Choosing moments to bound the energy of a C₁₂H₁₂ hydrocarbon with one square in the Pariser–Parr–Pople model

The molecule is C₁₂H₁₂, with the SMILES C=CC=CC(=C)C(=C)C1=CC=C1. Its 12 carbons, numbered in that order, have one π orbital each, and the 12 bonds are 1–2–3–4–5–6, 7–8, 9–10–11–12, 5–7, 7–9 and 9–12. The Hamiltonian is H = −Σ tᵢⱼhᵢⱼ + U Σ nᵢ↑nᵢ↓ + Σ Vᵢⱼ(nᵢ − 1)(nⱼ − 1), where hᵢⱼ = Σσ (c†ᵢσ cⱼσ + h.c.) hops along a bond. The hopping tᵢⱼ is 2.6 eV on 1–2, 3–4, 5–6 and 7–8, 2.2 eV on 2–3, 4–5, 5–7 and 7–9, and 2.4 eV on the other bonds, with U = 11.13 eV. The geometry is idealized as flat, with bonds of 1.4 Å, regular rings, radial bonds from the rings and 120° angles in the chains; 1–2–3–4, 2–3–4–5, 3–4–5–7, 4–5–7–9 and 5–7–9–10 are trans. The last sum has each pair of atoms once. At r Å apart, Vᵢⱼ is the Mataga–Nishimoto form U/(1 + Ur/14.4) rounded to 0.01 eV, which at the shortest distances gives 5.35 eV at 1.40 Å, 4.40 eV at 1.98 Å and 3.87 eV at 2.425 Å.

E₀ is the lowest energy of this finite lattice model with 12 π electrons. Which of 10 families of constraints raise a lower bound on it most cheaply?

Bounds are rounded outwards (lower ones down, upper ones up). Unless stated otherwise, gaps and percentages come from the printed numbers.

The Hückel levels are ±5.421, ±4.501, ±3.586, ±2.308, ±1.266 and 0 (twice) eV, so 12 free electrons leave an open shell, with two in the two orbitals at 0 eV, at a total of −34.16 eV. With the interaction, the best determinant found, which breaks spin symmetry with |n↑ − n↓| up to 0.71, gives E₀ ≤ −18.730 eV, and a Lanczos vector of spin 0 over 853,776 determinants gives E₀ ≤ −21.232 eV. Their difference, 2.502 eV, serves as the correlation energy.

A ground state makes the matrix ⟨A†B⟩ positive semidefinite for A, B in any list of operators, and has ⟨A†(Σnᵢ − 12)⟩ = 0, so the least ⟨H⟩ under these conditions is a lower bound. The first list has 1, cᵢσ, nᵢ, nᵢ↑nᵢ↓, cᵢ↑cᵢ↓, the spins Sᵢ and their adjoints. Averaging over spin rotations and particle–hole conjugation leaves 312 unknown moments, and the bound is −34.165 eV, which up to rounding is no better than dropping the interaction. No state has the optimal moments found. They make atom 2 empty, single and double with probabilities p₀ = 0.000, p₁ = 1.000 and p₂ = 0.000, for which Cauchy–Schwarz limits √(⟨h₁₂⟩² + ⟨h₂₃⟩²) to √(8p₁)(√p₀ + √p₂) = 0.00, yet they have √(1.816² + 0.826²) = 2.00.

At atom 5 the equations of motion are
  [c₅↑, H] = −2.2c₄↑ − 2.6c₆↑ − 2.2c₇↑ + 11.13n₅↓c₅↑ + φc₅↑,
  [n₅↓c₅↑, H] = 11.13n₅↓c₅↑ + φn₅↓c₅↑ − 2.2(n₅↓c₄↑ − S⁻₅c₄↓ + c†₄↓c₅↑c₅↓) − 2.6(n₅↓c₆↑ − S⁻₅c₆↓ + c†₆↓c₅↑c₅↓) − 2.2(n₅↓c₇↑ − S⁻₅c₇↓ + c†₇↓c₅↑c₅↓),
where φ = 5.35(n₄ − 1) + 5.35(n₆ − 1) + 5.35(n₇ − 1) + 3.87(n₃ − 1) + … is the potential of the other atoms.
They suggest some of these 10 candidates, each taken together with adjoints, spin-rotated images and i ↔ j:
- Hubbard operators: nᵢ↓cᵢ↑ on the 12 atoms
- bond hops: c†ᵢσ cⱼσ′ on the 12 bonds
- bond pairs: cᵢσ cⱼσ′ on the 12 bonds
- spin-dressed electrons: Sᶻᵢcⱼ↑ + S⁻ᵢcⱼ↓ on the 12 bonds
- charge-dressed electrons: nᵢcⱼ↑ on the 12 bonds
- spin twists: Sᵢ×Sⱼ on the 12 bonds
- spin-dressed Hubbard operators: Sᶻᵢ(nⱼ↓ − ½)cⱼ↑ + S⁻ᵢ(nⱼ↑ − ½)cⱼ↓ on the 12 bonds
- distant spin dressings: Sᶻᵢcₖ↑ + S⁻ᵢcₖ↓ on the 13 pairs i, k two bonds apart
- distant charge dressings: nᵢcₖ↑ on the 13 pairs i, k two bonds apart
- three-site density matrices: ρ ⪰ 0 on the 15 connected triples

Each round tries every candidate left. The table gives the share of the remaining gap that it closes, and in brackets the moments that it adds. Of those that close at least 2% and a third of the round's largest share, the best per added moment is kept. A row ends when its family is kept. We stop after six rounds. Figures for sets whose bounds aren't printed use unrounded values.

candidate | round 1 | round 2 | round 3 | round 4 | round 5 | round 6
Hubbard operators | 74% (96)
bond hops | 79% (367) | 45% (367)
bond pairs | 45% (132) | 0% (132) | 4% (98) | 23% (98)
spin-dressed electrons | 0% (249) | 31% (357) | 58% (342)
charge-dressed electrons | 55% (249) | 40% (357) | 20% (342) | 29% (546) | 17% (546) | 24% (486)
spin twists | 0% (66) | 0% (66) | 1% (198) | 3% (168) | 5% (168) | 3% (153)
spin-dressed Hubbard operators | 0% (279) | 7% (357) | 11% (357) | 6% (546) | 6% (546) | 13% (486)
distant spin dressings | 0% (278) | 28% (408) | 41% (408) | 18% (630) | 24% (630) | 25% (630)
distant charge dressings | 0% (278) | 33% (408) | 22% (408) | 25% (663) | 21% (663) | 23% (603)
three-site density matrices | 68% (548) | 47% (510) | 50% (435) | 47% (375) | 33% (375)

round | added | moments | largest block | seconds for the kept set | E₀ ≥ | gap/correlation energy
1 | Hubbard operators | 408 | 24 | 0.1 | −24.583 | 134%
2 | bond hops | 775 | 25 | 0.7 | −23.080 | 74%
3 | spin-dressed electrons | 1117 | 48 | 1.2 | −22.016 | 31%
4 | bond pairs | 1215 | 48 | 1.6 | −21.835 | 24%
5 | three-site density matrices | 1590 | 48 | 3.4 | −21.639 | 16%
6 | charge-dressed electrons | 2076 | 72 | 7.6 | −21.542 | 12%

The distant charge dressings work together with the Hubbard operators: they raise the bound by under 0.001 eV in round 1, but by 1.112 eV in round 2. Once the Hubbard operators are in, the gain from bond hops falls from 10.210 eV to 1.503 eV. Leaving one family out of the final set multiplies its gap by 1.46 (Hubbard operators), 2.4 (bond hops), 2.6 (spin-dressed electrons), 1.01 (bond pairs), 1.61 (three-site density matrices) and 1.31 (charge-dressed electrons).

Here are some uncertified moments of the optima found, beside the trial state's. Some spin correlations are left out.

moment | round 1 | round 2 | round 6 | trial state
⟨n₁↑n₁↓⟩ | 0.108 | 0.120 | 0.126 | 0.128
⟨n₂↑n₂↓⟩ | 0.151 | 0.139 | 0.146 | 0.147
⟨n₃↑n₃↓⟩ | 0.145 | 0.134 | 0.144 | 0.147
⟨n₄↑n₄↓⟩ | 0.140 | 0.134 | 0.144 | 0.146
⟨n₅↑n₅↓⟩ | 0.168 | 0.152 | 0.160 | 0.161
⟨h₁₂⟩ | 1.541 | 1.567 | 1.615 | 1.646
⟨h₂₃⟩ | 0.928 | 0.799 | 0.702 | 0.651
⟨h₃₄⟩ | 1.431 | 1.466 | 1.534 | 1.567
⟨h₄₅⟩ | 0.865 | 0.807 | 0.701 | 0.635
⟨h₅₆⟩ | 1.449 | 1.462 | 1.515 | 1.572
⟨S₁·S₂⟩ | – | – | −0.482 | −0.496
⟨S₂·S₃⟩ | – | – | −0.117 | −0.091
⟨S₃·S₄⟩ | – | – | −0.440 | −0.446
⟨S₄·S₅⟩ | – | – | −0.110 | −0.083

The mean occupations per one-electron orbital, each rounded on its own, are:

level | round 1 | round 2 | round 6 | trial state
−5.421 | 1.979 | 1.970 | 1.931 | 1.927
−4.501 | 1.968 | 1.955 | 1.921 | 1.916
−3.586 | 1.947 | 1.927 | 1.900 | 1.893
−2.308 | 1.871 | 1.854 | 1.856 | 1.841
−1.266 | 1.667 | 1.698 | 1.775 | 1.790
0.000 | 1.000 | 1.000 | 1.000 | 1.000
1.266 | 0.333 | 0.302 | 0.225 | 0.210
2.308 | 0.129 | 0.146 | 0.144 | 0.159
3.586 | 0.053 | 0.073 | 0.100 | 0.107
4.501 | 0.032 | 0.045 | 0.079 | 0.084
5.421 | 0.021 | 0.030 | 0.069 | 0.073

With the multipliers checked in interval arithmetic, the families kept give −21.542 ≤ E₀ ≤ −21.232 eV.